Ground-state bootstrap of a double well coupled to three harmonic modes

On the whole of ℝ⁴, with ħ = 1, H = ½(p_x² + p_y² + p_z² + p_w²) + V and
  V = 0.5(x² − 1)² + 2(y − x/2)² + 0.5z² + 3x²z² + 0.5(w − x/2)².
Bound the ground energy E₀ on both sides.

Bounds, including derived ones, are rounded outwards (lower ones down, upper ones up). Widths and growth factors come from the printed numbers, and keep two significant digits.

Expanded, V = 0.5x⁴ + 3x²z² − 0.375x² − 2xy − 0.5xw + 2y² + 0.5z² + 0.5w² + 0.5. The ground state is invariant under z → −z and (x, y, w) → (−x, −y, −w). The partial derivatives of V are
  V_x = 2x³ + 6xz² − 0.75x − 2y − 0.5w
  V_y = −2x + 4y
  V_z = 6x²z + z
  V_w = −0.5x + w
Stationarity, ⟨[H, O]⟩ = 0, gives
  O = xp_x: ⟨p_x²⟩ = 2⟨x⁴⟩ + 6⟨x²z²⟩ − 0.75⟨x²⟩ − 2⟨xy⟩ − 0.5⟨xw⟩
  O = yp_y: ⟨p_y²⟩ = −2⟨xy⟩ + 4⟨y²⟩
  O = zp_z: ⟨p_z²⟩ = 6⟨x²z²⟩ + ⟨z²⟩
  O = wp_w: ⟨p_w²⟩ = −0.5⟨xw⟩ + ⟨w²⟩
  O = xp_y − yp_x: −2⟨x³y⟩ − 6⟨xyz²⟩ − 2⟨x²⟩ + 4.75⟨xy⟩ + 2⟨y²⟩ + 0.5⟨yw⟩ = 0
  O = xp_w − wp_x: −2⟨x³w⟩ − 6⟨xz²w⟩ − 0.5⟨x²⟩ + 1.75⟨xw⟩ + 2⟨yw⟩ + 0.5⟨w²⟩ = 0
So E₀ = ⟨ε⟩, with ε = 1.5x⁴ + 9x²z² − 0.75x² − 4xy − xw + 4y² + z² + w² + 0.5.

Every state has ⟨O†O⟩ ≥ 0, and the ground state also has ⟨O†[H, O]⟩ ≥ 0, as O cannot lower its energy. For O = ∂_x + W, with a polynomial W, these are ⟨P⟩ ≥ 0 and ⟨N⟩ ≥ 0, where
  P = xV_x + W² − W_x, N = ½V_xx − 2WV_x + 0.5|∇W|², and likewise in the other variables.

From below:
  O = ∂_x + 0.9x − 0.7y − 0.3w: P₁ = 2x⁴ + 6x²z² + 0.06x² − 3.26xy − 1.04xw + 0.49y² + 0.42yw + 0.09w² − 0.9
  O = ∂_y − 0.7x + 1.8y − 0.1w: P₂ = 0.49x² − 4.52xy + 0.14xw + 7.24y² − 0.36yw + 0.01w² − 1.8
  O = ∂_z + z: P₃ = 6x²z² + 2z² − 1
  O = ∂_w − 0.3x − 0.1y + 0.9w: P₄ = 0.09x² + 0.06xy − 1.04xw + 0.01y² − 0.18yw + 1.81w² − 0.9
  ε − 0.5P₁ − 0.5P₂ − 0.5P₃ − 0.5P₄ = 0.5x⁴ + 3x²z² − 1.07x² − 0.14xy − 0.03xw + 0.13y² + 0.06yw + 0.045w² + 2.8
This equals 2.16 + 3x²z² + Σ vᵀGv, where the positive pivots of G's Gaussian elimination show that it is a sum of squares:
  v = (x², 1), G = [0.5, −0.555; −0.555, 0.64], pivots ≈ 0.50, 0.024
  v = (w, y, x), G = [0.045, 0.03, −0.015; 0.03, 0.13, −0.07; −0.015, −0.07, 0.04], pivots ≈ 0.045, 0.11, 0.0023
Hence E₀ ≥ 2.16.

Give weight 1 to x and z and weight 2 to y, w and each momentum. Both conditions, for all O up to a total weight, and stationarity, for products of two such O, form a semidefinite program in the moments. Its least and greatest ⟨H⟩ bound E₀, and its duals are checked exactly. The width between the bounds is relative to the zero-point energy, E₀ − min V ≈ 3.12.

constraints | free moments | lower | upper | width | seconds
⟨V⟩ with position moments only | 10 | 0 | none | — | 0.08
weight 2, without ⟨O†[H, O]⟩ ≥ 0 | 9 | 2.25 | none | — | 0.1
weight 2 (12 operators) | 9 | 2.25 | 4.47 | 0.71 | 0.2
weight 3 (28 operators) | 36 | 3.102 | 3.26 | 0.051 | 0.4
weight 4 (72 operators) | 77 | 3.116824 | 3.11791 | 3.5×10⁻⁴ | 3
weight 5 (144 operators) | 226 | 3.1169044 | 3.11690646 | 6.6×10⁻⁷ | 51

Trial states give E₀ ≤ 3.271 (Hartree product) and E₀ ≤ 3.1169055 (15 oscillator states a variable). The bootstrap's upper bound passes the first at weight 3.

With constraints left out at weight 4, each bound's distance from the opposite end of the best interval, [3.1169044, 3.1169055], grows by the factor in brackets:

restriction | lower | upper
no O above weight 2 mixes variables | 3.053 (×780) | 3.41 (×290)
⟨O†O⟩ only without momenta | 2.54 (×7100) | 3.24 (×120)
⟨O†O⟩ only to weight 3 | 3.1154 (×18) | 3.137 (×20)
no O of weight 4 acts on z | 3.1135 (×42) | 3.165 (×48)
no O of weight 4 acts on w | 3.11673 (×2.2) | 3.1191 (×2.2)

The same constraints bound other means. The further columns are uncertified.

mean of | certified at weight 4 | a loose optimum at weight 2, without ⟨O†[H, O]⟩ ≥ 0 | Hartree product state
x² | [0.39087, 0.39183] | 1.08 | 0.30
y² | [0.30029, 0.30050] | 0.46 | 0.25
z² | [0.3042, 0.3053] | 0.50 | 0.30
w² | [0.53354, 0.53371] | 0.67 | 0.50
xy | [0.12259, 0.12303] | 0.45 | 0 within 10⁻⁴
z²w² | [0.16027, 0.16076] | not fixed | 0.15
yw | [0.03992, 0.04011] | 0.18 | 0 within 10⁻⁴
x⁴ | [0.4143, 0.4158] | 1.17 | 0.26
p_x² | [0.79877, 0.79950] | 0.44 | 0.83

The covariance of x and y is in [0.12259, 0.12303], so they are correlated. The variance of w is at least 0.533, so the dipole sum rule makes its polarizability at least 4 × 0.533² ≥ 1.136. The harmonic approximation min V + ½Σω, with min V ≈ 0 and ω ≈ 0.96, 1.61, 2.60, 2.65, gives 3.91, which is provably too high.